Young-diagram inequalities for an SU(3) strip with three sites, two triangles and two pentagons per cell

For each n ∈ ℤ, the sites aₙ, bₙ and cₙ have three states (colours), P swaps two sites, and

H = Σₙ [P(aₙ, bₙ) + P(aₙ, aₙ₊₁) + P(aₙ, bₙ₊₁) + P(bₙ, aₙ₊₁) + P(bₙ, cₙ) + P(cₙ, cₙ₊₁)].

Bound the ground-state energy per cell, e, in exact rationals.

Bounds and percentage ranges are rounded outwards (lower ends down, upper ends up), but values after ≈ are rounded to the nearest. The gap and percentages come from the printed bounds.

Averaged over n, let x = ⟨P(aₙ, bₙ)⟩, y = ⟨P(aₙ, aₙ₊₁)⟩, z = ⟨P(aₙ, bₙ₊₁) + P(bₙ, aₙ₊₁)⟩/2, u = ⟨P(bₙ, cₙ)⟩ and v = ⟨P(cₙ, cₙ₊₁)⟩, so that e = x + y + 2z + u + v. A block here is two groups of sites, with one coupling inside each and one between them. The sum P(A) of all swaps in a group equals Σ(column − row) over the boxes of its Young diagram, which has at most three rows and is written by row lengths. The swaps across are P(A; B) = P(A ∪ B) − P(A) − P(B), and α⊗β → γ gives the diagrams of A, B and A ∪ B. A block's lowest level, averaged over its images under the lattice's symmetries, is a linear inequality on the means, and a linear program combines these.

Single bonds give x ≥ −1, y ≥ −1, z ≥ −1, u ≥ −1 and v ≥ −1, so e ≥ −1 − 1 − 2 − 1 − 1 = −6. Such blocks of three gain nothing in x, y, z, u and v alone.

Blocks of four sites:
- P(a₁, a₂; b₁, b₂) is least for [11]⊗[2] → [211], at −2 + 1 − 1 = −2, tied with [2]⊗[11] → [211] and [2]⊗[2] → [22], so x + z ≥ −1 (the last optimum had −2).
- P(a₁, a₃; a₂, b₂) is least for [11]⊗[2] → [211], at −2 + 1 − 1 = −2, tied with [2]⊗[11] → [211] and [2]⊗[2] → [22], so y + z ≥ −1 (was −2).
- P(c₁, b₂, c₃; c₂) is least for [21]⊗[1] → [211], at −2 − 0 = −2, so u + 2v ≥ −2 (was −3).
Then e = (x + z) + (y + z) + (1/2)u + (1/2)(u + 2v) ≥ −1 − 1 − 1/2 − 1 = −7/2 = −3.5. An optimal point is x = −2/3, y = −2/3, z = −1/3, u = −1, v = −1/2.

Blocks of five sites:
- P(a₁, b₁, b₂, a₃; a₂) is least for [22]⊗[1] → [221], at −2 − 0 = −2, tied with [31]⊗[1] → [311], so x + 2y + z ≥ −2 (was −7/3).
- P(a₁, a₂, c₂, a₃; b₂) is least for [22]⊗[1] → [221], at −2 − 0 = −2, tied with [31]⊗[1] → [311], so x + 2z + u ≥ −2 (was −7/3).
Then e = (1/4)(x + 2y + z) + (1/4)(x + z) + (1/2)(x + 2z + u) + (1/2)(y + z) + (1/2)(u + 2v) ≥ −1/2 − 1/4 − 1 − 1/2 − 1 = −13/4 = −3.25. An optimal point is x = −1/2, y = −1/2, z = −1/2, u = −1/2, v = −3/4.

Blocks of six sites:
- P(a₁, b₁, b₂, a₃, b₃; a₂) is least for [32]⊗[1] → [321], at 0 − 2 = −2, tied with [41]⊗[1] → [411], so x + 2y + 2z ≥ −2 (was −5/2).
Then e = (1/2)(x + 2y + 2z) + (1/2)(x + 2z + u) + (1/2)(u + 2v) ≥ −1 − 1 − 1 = −3. An optimal point is x = 0, y = 0, z = −1, u = 0, v = −1.

All two-group blocks of up to six among nine consecutive sites (ordered a₁, b₁, c₁, a₂, …), with 18 unknowns, give e ≥ −2.9936 from 12 inequalities, a separate certificate that is not printed.

From above, take products of antisymmetrized blocks. A swap is −1 inside one, and between blocks its mean is the chance of equal colours. Periods of 1, 2, 3 and 4 cells were searched.
- Single sites, repeated every two cells: give colour 1 to a₁, c₁, colour 2 to b₁, b₂ and colour 3 to a₂, c₂. Then x = 0, y = 0, z = 0, u = 0 and v = 0, so e ≤ 0.
- Pairs, repeated every two cells: antisymmetrize b₁c₁ in colours {1, 2} and a₂b₂ in colours {1, 2}; give colour 3 to a₁, c₂. Then x = (0 − 1)/2 = −1/2, y = 0, z = (2×1/2 + 2×0)/4 = 1/4, u = (−1 + 0)/2 = −1/2 and v = 0, so e ≤ −1/2 = −0.5.
- Up to three sites, repeated every two cells: antisymmetrize a₁b₁a₂ in a singlet and c₁b₂c₂ in a singlet. Then x = (−1 + 1/3)/2 = −1/3, y = (−1 + 1/3)/2 = −1/3, z = (−1 + 3×1/3)/4 = 0, u = (1/3 − 1)/2 = −1/3 and v = (−1 + 1/3)/2 = −1/3, so e ≤ −4/3 ≈ −1.3333.

Numerically, weighted clusters of 9 sites certify e ≥ −2.576 (1 s for the best cluster tried), and a matrix-product state of bond dimension 32 certifies e ≤ −2.119 (9 s). The gap between the rational bounds −2.9936 (from all two-group blocks) and −4/3 is 1.66, about 40% of the best upper bound's depth below the infinite-temperature energy of 2. By the numerical bounds, the rational lower bound's own error is 25 to 53% of that gap.

The matrix-product state has x = −0.458, y = −0.357, z = −0.135, u = −0.625 and v = −0.409 (uncertified).

With coupling J on the v bonds, e = x + y + 2z + u + Jv. Leaving out the uncoupled pairs, the inequalities above give:

J | optimal x, y, z, u, v | e ≥
0 to 1 | −1, −1/2, 0, −1, −1/2 | −5/2 − (1/2)J
1 to 4 | 0, 0, −1, 0, −1 | −2 − J